A two-dimensional donor with Rashba and Dresselhaus couplings, in a Zeeman field

In effective atomic units, H = ½p² + 2.5σ_xp_y − ½σ_yp_x − 2σ_z − 1/r, with Pauli matrices σ. The Rashba and Dresselhaus constants are 1.5 and 1, with x along [110]. Enclose E, the lowest level with J_z = L_z + σ_z/2 ≡ −1/2 mod 2, in the 2D continuum.

Bounds, including intermediate ones, are rounded outwards (lower ones down, upper ones up). Gaps and percentages come from the printed numbers.

Without the attraction, H₀ has the lowest band ½p² − √((2.5p_y)² + (½p_x)² + 2²). At its minimum the spin makes an angle with the field whose cosine is 0.32, and the energy is E₀ = −2.5²/2 − 2²/12.5 = −3.445.

Absorbing the coupling into a matrix gauge field costs at most (0.25 + 6.25)/2, so the diamagnetic inequality gives E ≥ −2 − 3.25 − 2 = −7.25. Giving 0.22p² to the attraction puts its lowest level in this sector, n = 1/2, at −2/0.44. Then the band of H₀ − 0.22p² starts at −2.5²/1.12 − 0.56·2²/12.5 ≥ −5.760. Together, E ≥ −10.306. From above, the trial function e^(−λr) with n, m, spin = 1/2, 0, ↓ has ⟨H⟩ = 0.5λ² − 2λ + 2, and λ = 2 gives E ≤ 0.

To prove E ≥ ε, show that H − ε has no negative eigenvalue. For a share t of the kinetic energy, write H − ε = [t(p² + λ²)/2 − 1/r] + W. The bracket is diagonal in the Sturmians, which are Coulomb functions with the common exponent λ and ⟨1/r⟩ = 1. Its entries are tλn − 1, with n = radial nodes + |m| + ½, so only the first few are negative. If W ≥ 0, then W ≥ WP(PWP)⁻¹PW for any projector P (Aronszajn), and with P on a few Sturmians that leaves a finite matrix. For one function φ, with w = ⟨s, Wφ⟩ on each Sturmian s, the determinant changes sign, so that one negative eigenvalue is lifted, if ⟨φ, Wφ⟩ + Σw²/(tλn − 1) < 0. Sturmians left out of a table have w = 0.

Take t = 0.29, λ = 3.5 and ε = −6.5. Then the band of H₀ − 0.145p² starts at −2.5²/1.42 − 0.71·2²/12.5 ≥ −4.62861. That is at least ε + tλ²/2 = −4.72375, so W ≥ 0. For the single Sturmian φ with n, m, spin = 1/2, 0, ↓,
  Wφ = [1.2425/r + 0.375 + 2.5σ_xp_y − ½σ_yp_x − 2σ_z]φ.
The table has each operator's element between s and φ at λ = 1. By scaling, w is their sum with the weights 0.375/3.5 ≈ 0.10714, 2.5, −0.5 and −2/3.5 ≈ −0.57143, plus 1.2425 for s = φ.
s (n, m, spin) | overlap | σ_xp_y | σ_yp_x | σ_z | w | tλn − 1 | w²/(tλn − 1)
1/2, 0, ↓ | 1/2 | 0 | 0 | −1/2 | 1.582 | −0.4925 | −5.082
3/2, 0, ↓ | −1/2 | 0 | 0 | 1/2 | −0.3393 | 0.5225 | 0.2203
3/2, 1, ↑ | 0 | √2/4 | √2/4 | 0 | 0.7071 | 0.5225 | 0.9569
3/2, −1, ↑ | 0 | −√2/4 | √2/4 | 0 | −1.061 | 0.5225 | 2.154
The last column and ⟨φ, Wφ⟩ = 1.582 add up to −0.17 < 0. That lifts the bracket's only negative entry, so E ≥ −6.5.

A mixture φ = Σ c·s does better, at t = 0.26, λ = 3 and ε = −5.66. Then the band of H₀ − 0.13p² starts at −2.5²/1.48 − 0.74·2²/12.5 ≥ −4.45978. That covers ε + tλ²/2 = −4.49. With ⟨X⟩ for ⟨s, Xφ⟩ at λ = 3,
  w = ⟨s, Wφ⟩ = 2.22·n·c + 1.16⟨1⟩ + 2.5⟨σ_xp_y⟩ − 0.5⟨σ_yp_x⟩ − 2⟨σ_z⟩.
s (n, m, spin) | c | ⟨1⟩ | ⟨σ_xp_y⟩ | ⟨σ_yp_x⟩ | ⟨σ_z⟩ | w | tλn − 1 | w²/(tλn − 1)
1/2, 0, ↓ | 10 | 1.5000 | −1.7678 | 0.35355 | −1.5000 | 11.244 | −0.61 | −207.26
3/2, 0, ↓ | 1 | −1.166667 | 0 | 0 | 1.166667 | −0.35667 | 0.17 | 0.748
3/2, 1, ↑ | −2 | −1.0000 | 3.5355 | 3.5355 | −1.0000 | 1.2510 | 0.17 | 9.2059
3/2, −1, ↑ | 3 | 1.50000 | −3.53553 | 3.53553 | 1.50000 | −1.8766 | 0.17 | 20.715
5/2, 0, ↓ | 0 | −0.333333 | 1.76777 | −0.353553 | 0.333333 | 3.5429 | 0.95 | 13.213
5/2, 1, ↑ | 0 | 0.57735 | 0.61237 | 0.61237 | 0.57735 | 0.73977 | 0.95 | 0.576
5/2, −1, ↑ | 0 | −0.86603 | −0.61237 | 0.61237 | −0.86603 | −1.1096 | 0.95 | 1.2960
5/2, 2, ↓ | 0 | 0 | −1.73205 | 1.73205 | 0 | −5.1962 | 0.95 | 28.422
5/2, −2, ↓ | 0 | 0 | −2.5981 | −2.5981 | 0 | −5.1962 | 0.95 | 28.422
Here Σ cw = 104.0 and the last column sums to −104.7. Their total is negative, so E ≥ −5.66.

Now P takes all Sturmians with n ≤ N. The upper bound is Rayleigh–Ritz's in the same shells, with its own λ, and both are checked in interval arithmetic.
N | functions | λ | t | lower | upper | gap/binding | seconds, given λ
1/2 | 1 | 3.5 | 0.29 | −6.5 | 0.0 | 4.1 | 0.01
3/2 | 4 | 3 | 0.26 | −5.65 | −4.08 | 0.98 | 0.009
5/2 | 9 | 3 | 0.217 | −5.23 | −4.75 | 0.30 | 0.01
9/2 | 25 | 3 | 0.2 | −5.064 | −5.018 | 0.029 | 0.01
13/2 | 49 | 3 | 0.198 | −5.0473 | −5.0434 | 0.0024 | 0.02
19/2 | 100 | 3 | 0.198 | −5.045894 | −5.045802 | 5.7e-5 | 0.03
27/2 | 196 | 3 | 0.198 | −5.04585531 | −5.04585483 | 3.0e-7 | 0.07
The binding energy obeys 1.60085483 ≤ E₀ − E ≤ 1.60085531, and relative gaps use its lower end. The earlier lower bounds fall short of the best upper one by 138% (diamagnetic inequality), 329% (shared kinetic energy), 91% (one-function projection) and 38% (mixture).

Perturbation theory from −2 adds 2 at first order, and −3.25 (|m| = 1) at second order. Its total, −3.25, is above the best upper bound by 112% of the binding energy.

Keeping only the lowest angular momenta, at N = 19/2 and the same λ, with t searched afresh:
max abs(m) | its weight in ψ at N = 27/2 (uncertified) | lower | upper
0 | 0.3257 | −6.4 | 0.0
1 | 0.5143 | −5.63 | −4.25
2 | 0.0977 | −5.22 | −4.84
3 | 0.0488 | −5.111 | −4.992
4 | 0.0086 | −5.059 | −5.030

The best Ritz function's moments (uncertified), with the first trial's in brackets, are ⟨1/r⟩ ≈ 3.12 (4.00), ⟨r⟩ ≈ 0.612 (0.500), ⟨σ_xp_y⟩ ≈ −2.55 (0), ⟨σ_yp_x⟩ ≈ 0.107 (0) and ⟨σ_z⟩ ≈ 0.135 (−1.00).

Other levels, bounded the same way:
sector | level | lower | upper | level − E ≥ | ≤
J_z ≡ 1/2 mod 2 | 1 | −5.9918 | −5.9917 | −0.9460 | −0.9458

Varying the Zeeman field:
Zeeman field | E₀ | binding at least | at most
0 | −3.125 | 2.0345 | 2.0346
1 | −3.205 | 1.8017 | 1.8019
2 | −3.445 | 1.6008 | 1.6009
4 | −4.405 | 1.2712 | 1.2713
8 | −8 | 0.5968 | 0.5969